Gap of the spin-3/2 XXZ ferromagnet with kinks

An infinite spin-3/2 chain has H = Σhᵢ, with h = 9/4 − SᶻSᶻ′ − (7/25)(SˣSˣ′ + SʸSʸ′) + (36/25)(Sᶻ − Sᶻ′), where the prime marks the right site. Bound Δ, the infimum of the positive spectrum above the two polarized states and the kinks from down on the left to up on the right.

All bounds are rounded outwards (lower ones down, upper ones up). The percentage width comes from the printed bounds, as does the percentage after “at least”, which is rounded down.

Count Sᶻ + 3/2 particles on each site. A diagonal similarity turns −H into a Markov generator. A particle hops from a site with a to a neighbour with b at rate u(a)v(b) times 49/50 to the right and 1/50 to the left, where u(1…3) = 1, 2, 3 and v(0…2) = 3, 2, 1. By occupations, minus the generator has these nonzero blocks on one bond:
01 10 (and 1 more with this spectrum): [[3,−3], [−147,147]]/50, eigenvalues 0, 3
02 11 20 (and 1 more with this spectrum): [[3,−3,0], [−49,50,−1], [0,−147,147]]/25, characteristic polynomial x(625x² − 5000x + 7647), eigenvalues 0, 2.06, 5.94
03 12 21 30: [[9,−9,0,0], [−49,53,−4,0], [0,−196,197,−1], [0,0,−441,441]]/50, characteristic polynomial x(625x³ − 8750x² + 31311x − 25146), eigenvalues 0, 1.13, 4.01, 8.86
The largest eigenvalue of any block is at most 89/10. The slowest blocks on two bonds are
001 010 100 (and 1 more with this spectrum): [[3,−3,0], [−147,150,−3], [0,−147,147]]/50, eigenvalues 0, 129/50, 171/50
002 011 020 101 110 200 (and 1 more with this spectrum): [[6,−6,0,0,0,0], [−98,103,−2,−3,0,0], [0,−294,300,0,−6,0], [0,−147,0,150,−3,0], [0,0,−98,−147,247,−2], [0,0,0,0,−294,294]]/50, eigenvalues 0, 1.94, 3.08, 4.67, 5.95, …
3 particles (and 1 more with this spectrum): eigenvalues 0, 1.10, 2.90, 3.64, 4.53, …
4 particles (and 1 more with this spectrum): eigenvalues 0, 1.93, 2.74, 3.50, 4.73, …

Upper bounds. A lone particle or hole has the band w(1 − (7/25)cos k), with w = 3, so Δ ≤ 54/25. A kink's sector has exactly one zero mode, so by min–max the second level of any truncation is at least Δ. The configurations …0033…, …001233…, …0010233…, …002133…, …0013233… give [[9,−9,0,0,0], [−49,59,−3,−4,−3], [0,−147,159,0,0], [0,−196,0,209,0], [0,−147,0,0,159]]/50, whose lowest level is about 0.00214 and whose second is at most 1.101. A droplet, a few particles in the empty chain or holes in the full one, has no zero mode, so its first level counts. It is taken up to translation, at k = 0. Keeping more and more configurations, and leaving out sectors that repeat a last bound:
sector of | configurations kept | Δ ≤ | seconds, including any abandoned larger truncations
…0033… | 5, 22, 198 | 1.101, 1.06658, 1.06618 | 0.7
…00133… | 7, 27, 232 | 1.93, 1.82, 1.82 | 0.8
…00200… | 3, 5, 9, 15, 31 | 4.13, 4.05, 4.05, 4.05, 4.05 | 0.04
…00300… | 6, 15, 45, 120, 496 | 5.75, 5.60, 5.59, 5.59, 5.59 | 1
…003100… | 10, 31, 122, 441 | 6.98, 6.79, 6.79, 6.79 | 1

Lower bounds. Let εₘ be the least nonzero level of m consecutive terms with open ends. Terms more than 1 apart commute, so their products are ≥ 0, and ‖h‖ ≤ 8.9. Squaring the block and adding its translates, as Knabe did, then gives Δ ≥ (mεₘ − 8.9)/(m − 1), which no length below makes positive. More flexibly, a semidefinite program makes Σᵢⱼhᵢhⱼ/(m − |i − j|) − γΣhᵢ/m + Y⊗1 − 1⊗Y ≥ 0 on the block, where Y acts on the excited states of m − 1 terms, within each class of strings that they connect. Over all translates Y cancels and only distant products are missing, so H² ≥ γH and Δ ≥ γ.
m | largest matrix | εₘ ≥ | particles in it | unknowns in Y | γ | seconds
2 | 12 | 1.100 | 3 | 14 | 1.0644 | 0.09
3 | 44 | 1.069 | 6 | 258 | 1.06615 | 0.2
4 | 155 | 1.067 | 6 | – | not run | 0.07
5 | 580 | 1.066 | 9 | – | not run | 1

What mattered at m = 3. Each version of that inequality is limited by a worst block state (uncertified), whose products at distance 0, 1, … add up to about the best γ, in units of its energy. With Y = 0 it has 3, 94, 3% of its energy on successive terms, whereas Y forces equal shares.
version | % of its energy in the leading parts of h, by particles n on the bond | products by distance | γ
Y = 0 | n = 3: 93, n = 1: 3, n = 5: 3, the rest: 1 | 1.256, −0.261, 0.0003 | 0.994
no products beyond distance 1 | n = 3: 96, n = 1: 2, n = 5: 2, the rest: <1 | 1.204, −0.138 | 1.06543
full | n = 3: 96, n = 1: 2, n = 5: 2, the rest: <1 | 1.203, −0.137, 0.0003 | 1.06615

So 1.06615 ≤ Δ ≤ 1.06618, a width of 0.0028% of the upper bound. The sector of …0033… therefore has a level at least 50% below the lone particle's and hole's bands.